Lehmann's and Ritz's bounds from two functions for a three-term power-law potential in five dimensions

(a) A particle in five dimensions has H = −∇² + V with V = r²/10 − 4/r + 4/r² (ħ²/2m = 1). E₀ < E₁ < … are its levels among radial states. Enclose E₀ and E₁ with 2 × 2 matrices.
(b) As in (a), with V = r²/10 − 16/r + 4/r².

Bounds, including those on roots, are rounded outwards (lower ones down, upper ones up). Percentage gaps come from the rounded numbers as printed.

(a) Here ∇²ψ = ψ″ + 4ψ′/r, with weight r⁴.

The isotonic potential V₀ = 25r²/256 − 1295/(4096r²) has levels eₙ = (5/16)(4n + 153/32). Since
  r²(V − V₀ + 157/160) = 3r⁴/1280 + 157r²/160 − 4r + 17679/4096 = (r − 2)²(3r²/1280 + 3r/320 + 323/320) + 5707/20480 ≥ 0
min–max gives E₂ ≥ 2045/512 − 157/160 = 7713/2560 > 3.

Put K = H − 3, and take χ₁ = φ = r² e^(−3r/2) and χ₂ = rφ. Then Kχ₁ = (r²/10 − 21/4 + 8/r − 6/r²)φ and Kχ₂ = (r³/10 − 21r/4 + 11 − 14/r)φ. Averaging over the normalized φ², ⟨rⁿ⁺¹⟩/⟨rⁿ⟩ = (n + 9)/3, so ⟨1/r⁴⟩ = 27/560, ⟨1/r³⟩ = 9/112, ⟨1/r²⟩ = 9/56, ⟨1/r⟩ = 3/8, ⟨r⟩ = 3, ⟨r²⟩ = 10, ⟨r³⟩ = 110/3, ⟨r⁴⟩ = 440/3, ⟨r⁵⟩ = 5720/9 and ⟨r⁶⟩ = 80080/27. Then
  A₁₁ = (χ₁, Kχ₁) = ⟨r²/10 − 21/4 + 8/r − 6/r²⟩ = 1 − 21/4 + 3 − 27/28 = −31/14
  A₁₂ = (χ₁, Kχ₂) = ⟨r³/10 − 21r/4 + 11 − 14/r⟩ = 11/3 − 63/4 + 11 − 21/4 = −19/3
  A₂₂ = (χ₂, Kχ₂) = ⟨r⁴/10 − 21r²/4 + 11r − 14⟩ = 44/3 − 105/2 + 33 − 14 = −113/6
  B₁₁ = (Kχ₁, Kχ₁) = ⟨r⁴/100 − 21r²/20 + 8r/5 + 2109/80 − 84/r + 127/r² − 96/r³ + 36/r⁴⟩ = 22/15 − 21/2 + 24/5 + 2109/80 − 63/2 + 1143/56 − 54/7 + 243/140 = 8503/1680
  B₁₂ = (Kχ₁, Kχ₂) = ⟨r⁵/100 − 21r³/20 + 19r²/10 + 409r/16 − 399/4 + 193/r − 178/r² + 84/r³⟩ = 286/45 − 77/2 + 19 + 1227/16 − 399/4 + 579/8 − 801/28 + 27/4 = 72127/5040
  B₂₂ = (Kχ₂, Kχ₂) = ⟨r⁶/100 − 21r⁴/20 + 11r³/5 + 1981r²/80 − 231r/2 + 268 − 308/r + 196/r²⟩ = 4004/135 − 154 + 242/3 + 1981/8 − 693/2 + 268 − 231/2 + 63/2 = 44767/1080
and the overlaps are S = [[1, 3], [3, 10]]. A is negative definite, with determinant 401/252.

Write E = 3 − s. Ritz's det(A + sS) = 0 is 252s² − 750s + 401 = 0, with roots of at least 2.2774 and 0.6986. Lehmann's det(B + sA) = 0 is 8084160s² − 29638392s + 25369817 = 0, with roots of at most 2.3044 and 1.3619. The latter is Ritz's method for 1/K on the vectors Kχ, and gives lower bounds on E₀ and E₁, since K has no third negative level.

So 0.6956 ≤ E₀ ≤ 0.7226 and 1.6381 ≤ E₁ ≤ 2.3014, gaps of 1.9% and 47% of the numerical spacing. The uncertified numerical values are 0.71518 and 2.13220.

(b) The Kratzer potential V₀ = 4/r² − 18/r has levels eₙ = −81/(n + 3)². Since
  r(V − V₀ − 11/8) = r³/10 − 11r/8 + 2 = (1/10)r(r − 5/2)² + (1/2)(r − 2)² ≥ 0
min–max gives E₂ ≥ −81/25 + 11/8 = −373/200 > −15/8.

Put K = H + 15/8, and take χ₁ = φ = r e^(−2r) and χ₂ = rφ. Then Kχ₁ = (r²/10 − 17/8 − 4/r)φ and Kχ₂ = (r³/10 − 17r/8 − 6/r)φ. Averaging over the normalized φ², ⟨rⁿ⁺¹⟩/⟨rⁿ⟩ = (n + 7)/4, so ⟨1/r²⟩ = 8/15, ⟨1/r⟩ = 2/3, ⟨r⟩ = 7/4, ⟨r²⟩ = 7/2, ⟨r³⟩ = 63/8, ⟨r⁴⟩ = 315/16, ⟨r⁵⟩ = 3465/64 and ⟨r⁶⟩ = 10395/64. Then
  A₁₁ = (χ₁, Kχ₁) = ⟨r²/10 − 17/8 − 4/r⟩ = 7/20 − 17/8 − 8/3 = −533/120
  A₁₂ = (χ₁, Kχ₂) = ⟨r³/10 − 17r/8 − 6/r⟩ = 63/80 − 119/32 − 4 = −1109/160
  A₂₂ = (χ₂, Kχ₂) = ⟨r⁴/10 − 17r²/8 − 6⟩ = 63/32 − 119/16 − 6 = −367/32
  B₁₁ = (Kχ₁, Kχ₁) = ⟨r⁴/100 − 17r²/40 − 4r/5 + 289/64 + 17/r + 16/r²⟩ = 63/320 − 119/80 − 7/5 + 289/64 + 34/3 + 128/15 = 2603/120
  B₁₂ = (Kχ₁, Kχ₂) = ⟨r⁵/100 − 17r³/40 − 2r²/5 + 1253r/320 + 17/2 + 51/(4r) + 24/r²⟩ = 693/1280 − 1071/320 − 7/5 + 8771/1280 + 17/2 + 17/2 + 64/5 = 10383/320
  B₂₂ = (Kχ₂, Kχ₂) = ⟨r⁶/100 − 17r⁴/40 + 1061r²/320 + 51/2 + 36/r²⟩ = 2079/1280 − 1071/128 + 7427/640 + 51/2 + 96/5 = 63439/1280
and the overlaps are S = [[1, 7/4], [7/4, 7/2]]. A is negative definite, with determinant 222577/76800.

Write E = −15/8 − s. Ritz's det(A + sS) = 0 is 33600s² − 211600s + 222577 = 0, with roots of at least 4.962 and 1.334. Lehmann's det(B + sA) = 0 is 890308s² − 5873090s + 6843367 = 0, with roots of at most 5.086 and 1.512.

So −6.961 ≤ E₀ ≤ −6.837 and −3.387 ≤ E₁ ≤ −3.209, gaps of 3.4% and 4.9% of the numerical spacing. The uncertified numerical values are −6.9207 and −3.3152.